Bounds on the charge dispersion of a superconducting island with Josephson energy −5 cos φ + 5 cos 2φ + 8 cos 4φ

A superconducting island has H = 4(n − g)² + V in units of its charging energy e²/2C, with V = −5 cos φ + 5 cos 2φ + 8 cos 4φ. The phase φ has period 2π, and n = −i d/dφ counts Cooper pairs, with no cut-off. The offset charge is g. Bound the charge dispersion, Δ, which is the ground energy at g = ½ minus that at g = 0.

Bounds, including derived ones, are rounded outwards (lower ones down, upper ones up). The relative width of Δ's interval comes from the printed numbers.

Gauging g away makes ψ periodic at g = 0 and antiperiodic at g = ½. Let E₀ be the lowest periodic level, and E₊ and E₋ the lowest even and odd antiperiodic ones, so that Δ = min(E₊, E₋) − E₀. In z = cos φ, V = 64z⁴ − 54z² − 5z + 3. Each of these states has the sign of a known function G, so μₜ = ∫zᵗ Gψ dφ are moments of a positive measure (Handy and Bessis). Write (H − E)Gh = GR, with primes for d/dz. Then ∫GRψ = 0 for h = zᵗ is their recursion, and their Hankel minors are nonnegative.
For E₀, with G = 1 and μ₀ = 1:
  R = (4z² − 4)h″ + 4zh′ + (64z⁴ − 54z² − 5z + 3 − E)h
  64μₜ₊₄ − 54μₜ₊₂ − 5μₜ₊₁ + [(4t² + 3) − E]μₜ − 4t(t − 1)μₜ₋₂ = 0
  μ₄ = (−3 + E + 5μ₁ + 54μ₂)/64
  μ₅ = (−7μ₁ + Eμ₁ + 5μ₂ + 54μ₃)/64
  μ₆ = (175 + 27E + 135μ₁ + 850μ₂ + 32Eμ₂ + 160μ₃)/2048
  μ₂μ₄ − μ₃² = (−3μ₂ + Eμ₂ + 5μ₁μ₂ + 54μ₂² − 64μ₃²)/64 ≥ 0
For E₊, with G = cos(φ/2) and μ₀ = 1:
  R = (4z² − 4)h″ + (8z − 4)h′ + (64z⁴ − 54z² − 5z + 4 − E)h
  64μₜ₊₄ − 54μₜ₊₂ − 5μₜ₊₁ + [4(t² + t + 1) − E]μₜ − 4tμₜ₋₁ − 4t(t − 1)μₜ₋₂ = 0
  μ₄ = (−4 + E + 5μ₁ + 54μ₂)/64
  μ₅ = (4 − 12μ₁ + Eμ₁ + 5μ₂ + 54μ₃)/64
  μ₆ = (148 + 27E + 391μ₁ + 562μ₂ + 32Eμ₂ + 160μ₃)/2048
  μ₂μ₄ − μ₃² = (−4μ₂ + Eμ₂ + 5μ₁μ₂ + 54μ₂² − 64μ₃²)/64 ≥ 0
For E₋, with G = sin(φ/2) and μ₀ = 1:
  R = (4z² − 4)h″ + (8z + 4)h′ + (64z⁴ − 54z² − 5z + 4 − E)h
  64μₜ₊₄ − 54μₜ₊₂ − 5μₜ₊₁ + [4(t² + t + 1) − E]μₜ + 4tμₜ₋₁ − 4t(t − 1)μₜ₋₂ = 0
  μ₄ = (−4 + E + 5μ₁ + 54μ₂)/64
  μ₅ = (−4 − 12μ₁ + Eμ₁ + 5μ₂ + 54μ₃)/64
  μ₆ = (148 + 27E − 121μ₁ + 562μ₂ + 32Eμ₂ + 160μ₃)/2048
  μ₂μ₄ − μ₃² = (−4μ₂ + Eμ₂ + 5μ₁μ₂ + 54μ₂² − 64μ₃²)/64 ≥ 0

An h with R > 0 contradicts this, and so excludes E. For G = 1 and E = −3.3,
  h = z⁶ − 20z⁵ − 50z⁴ + 2z³ + 37z² + 42z + 49.6
  h′ = 6z⁵ − 100z⁴ − 200z³ + 6z² + 74z + 42
  h″ = 30z⁴ − 400z³ − 600z² + 12z + 74
  R = 64z¹⁰ − 1280z⁹ − 3254z⁸ + 1203z⁷ + 5318.3z⁶ + 704z⁵ − 2468.6z⁴ − 768.4z³ + 336.7z² + 136.6z + 16.48
R is positive for −1 < z < 1, with minimum 3.1 at z ≈ 0.602. As h > 0 too, the local energy E + R/h exceeds E, and E₀ > −3.3 (Barta).
For G = 1 and E = −1.5,
  h = −z⁶ + 6z⁵ + 16z⁴ − 9.5z² − 12.5z − 15.8
  h′ = −6z⁵ + 30z⁴ + 64z³ − 19z − 12.5
  h″ = −30z⁴ + 120z³ + 192z² − 19
  R = −64z¹⁰ + 384z⁹ + 1078z⁸ − 319z⁷ − 1650.5z⁶ − 253z⁵ + 717.8z⁴ + 242.5z³ − 47.05z² − 27.25z + 4.9
R is positive for −1 < z < 1, with minimum 0.47 at z ≈ 0.198. Here h < 0, so the local energy E + R/h is below E, and E₀ < −1.5.
For G = cos(φ/2) and E = −2.31,
  h = z⁸ + 0.7z⁷ − 1.2z⁶ − 1.67z⁵ − 4.3z⁴ − 0.8z³ + 3.22z² + 2.3z + 5.563
  h′ = 8z⁷ + 4.9z⁶ − 7.2z⁵ − 8.35z⁴ − 17.2z³ − 2.4z² + 6.44z + 2.3
  h″ = 56z⁶ + 29.4z⁵ − 36z⁴ − 33.4z³ − 51.6z² − 4.8z + 6.44
  R = 64z¹² + 44.8z¹¹ − 130.8z¹⁰ − 149.68z⁹ + 80.41z⁸ + 174.197z⁷ − 6.142z⁶ − 87.8377z⁵ − 7.581z⁴ + 18.652z³ + 1.6962z² − 1.462z + 0.14253
R is positive for −1 < z < 1, with minimum 0.014 at z ≈ 0.151. Also h > 0, so E₊ > −2.31.
For G = cos(φ/2) and E = −2.25,
  h = −z⁸ − 0.8z⁷ + 1.2z⁶ + 1.85z⁵ + 4.6z⁴ + 0.83z³ − 3.4z² − 2.5z − 5.91
  h′ = −8z⁷ − 5.6z⁶ + 7.2z⁵ + 9.25z⁴ + 18.4z³ + 2.49z² − 6.8z − 2.5
  h″ = −56z⁶ − 33.6z⁵ + 36z⁴ + 37z³ + 55.2z² + 4.98z − 6.8
  R = −64z¹² − 51.2z¹¹ + 130.8z¹⁰ + 166.6z⁹ − 60.65z⁸ − 204.98z⁷ − 19.75z⁶ + 111.3425z⁵ + 16.96z⁴ − 24.5725z³ − 1.97z² + 1.205z + 0.2625
R is positive for −1 < z < 1, with minimum 0.0086 at z ≈ 0.855. Here h < 0, so the local energy E + R/h is below E, and E₊ < −2.25.
Together these prove only E₊ − E₀ < 1.05. The table has the best bounds found as more moments are used, each with an exactly checked h. Diagonalization guides the search for E.

moments up to | E₀ | E₊ | E₋ | Δ | seconds
z⁴ | [−11.8, 18.2] | [−10.8, 19.2] | [−10.8, 19.1] | ≤ 30.9 | 0.1
z⁶ | [−10.3, 6.1] | [−9.7, 6.3] | [−6.0, 7.9] | ≤ 16.6 | 0.09
z⁸ | [−3.8, 0.7] | [−3.2, −1.4] | [−2.2, 3.8] | ≤ 2.4 | 0.1
z¹⁰ | [−3.1, −1.7] | [−2.8, −1.7] | [−0.14, 0.49] | ≤ 1.4 | 0.1
z¹² | [−2.47, −2.35] | [−2.302, −2.261] | [0.07, 0.29] | [0.048, 0.209] | 0.1
z¹⁶ | [−2.4122, −2.4108] | [−2.28215, −2.28175] | [0.1872, 0.1896] | [0.12865, 0.13045] | 0.2
z²⁰ | [−2.4114938, −2.4114863] | [−2.2819461, −2.2819440] | [0.188300, 0.188313] | [0.1295402, 0.1295498] | 0.3

The last interval for Δ has a width of 7.4×10⁻⁵ times its midpoint. At g = ½ the ground state is even about φ = 0 in this gauge, and the first excitation energy lies in [2.4702440, 2.4702591].

The same method gives Δ as the capacitance is scaled, with V and the unit of energy kept.

factor | Δ
0.5 | [0.65679, 0.65718]
1 | [0.1295402, 0.1295498]
2 | [0.01179125, 0.01179171]
3 | [0.0015342, 0.0015365]